Proving the ground-state spin of a seven-site cluster with 10 bonds as the repulsion varies

The seven sites have one orbital each, and the 10 bonds are 1–2–3–4–5–6, 2–4, 2–6, 3–5, 4–6 and 5–7. The Hamiltonian is H = −t Σ hᵢⱼ + U Σ nᵢ↑nᵢ↓ + V Σ (nᵢ − 1)(nⱼ − 1), where hᵢⱼ = Σσ (c†ᵢσ cⱼσ + h.c.) hops along a bond. Here t = 1 and V = 2 on the bonds, so energies are in units of t.

E(S) is the finite model's lowest energy with six electrons and total spin S. Which spin is lowest at each point of 3 ≤ U ≤ 8?

Lower bounds are rounded down, intervals where the spin is proved are rounded inwards, and those that contain a crossing outwards. Percentages come from the printed intervals.

The one-electron levels are −3.348, −1, −0.204, 0, 1, 1.307 and 2.245, so six free electrons close a shell below a gap of 0.204. Values on a grid prove nothing in between, but each E is a minimum of functions linear in U, and so is concave. It therefore lies above the chord through any two lower bounds, between their points, and below the straight line ⟨H(U)⟩ of any one trial state, whose slope is that state's number of doubly occupied sites. The lower bounds below come from verified Cholesky factorizations (the numbers of multiplets are 490 for S = 0 and 588 for S = 1; 0.9 s in all), and the lines from the lowest state at each point, rounded upwards.

U | E(0) ≥ | line above E(0) | E(1) ≥ | line above E(1) | other spins ≥
3 | −8.6767 | −13.2899 + 1.5378U | −8.1807 | −11.2628 + 1.0274U | −6.2397
4 | −7.2801 | −12.2984 + 1.2546U | −7.2654 | −10.4896 + 0.8061U | −5.6677
4.2 | −7.0349 | −12.0657 + 1.1979U | −7.1083 | −10.3204 + 0.7649U | −5.5885
5 | −6.4624 | −9.4497 + 0.5975U | −6.5578 | −9.6396 + 0.6164U | −5.3006
6 | −5.9373 | −8.6958 + 0.4598U | −6.0173 | −8.8492 + 0.4721U | −4.9994
7 | −5.5304 | −8.0455 + 0.3594U | −5.6004 | −8.1729 + 0.3676U | −4.7521
8 | −5.2097 | −7.4975 + 0.286U | −5.2726 | −7.6102 + 0.2923U | −4.5482

The lines above E(1) from U = 7 and 8 meet at U ≈ 7.4728, at a height of −5.4259. The nearest rival chord, under E(0), is at −5.3788 there and clears both ends too, so S = 1 on that whole interval. Between U = 4 and 4.2, the chord under E(1) minus the line −12.2984 + 1.2546U above E(0) goes from 0.0146 to −0.07922, which gives S = 0 from 4 up to 4.031. Between U = 4.2 and 4, the chord under E(0) minus the line −10.3204 + 0.7649U above E(1) goes from 0.07292 to −0.0193, which gives S = 1 from 4.2 down to 4.042. The points were chosen one at a time, each near the middle of a long stretch that was still open. Using every interval's chords and the lines from its two ends, they decide this much:

point added | proved | share of the range left open
3 and 8 | S = 0 on (3, 3.51); S = 1 on (7.85, 8) | 87%
6 | S = 0 on (3, 3.6); S = 1 on (5.83, 6.73) and (7.14, 8) | 53%
5 | S = 0 on (3, 3.68); S = 1 on (4.81, 6.73) and (7.14, 8) | 31%
4 | S = 0 on (3, 4.02); S = 1 on (4.53, 6.73) and (7.14, 8) | 18%
4.2 | S = 0 on (3, 4.03); S = 1 on (4.04, 6.73) and (7.14, 8) | 8.4%
7 | S = 0 on (3, 4.031); S = 1 on (4.036, 8) | 0.10%

The singlet and the triplet cross somewhere in 4.031 ≤ U ≤ 4.036. At U = 4 their lines' slopes are 1.2546 and 0.8061, so raising U favours the triplet.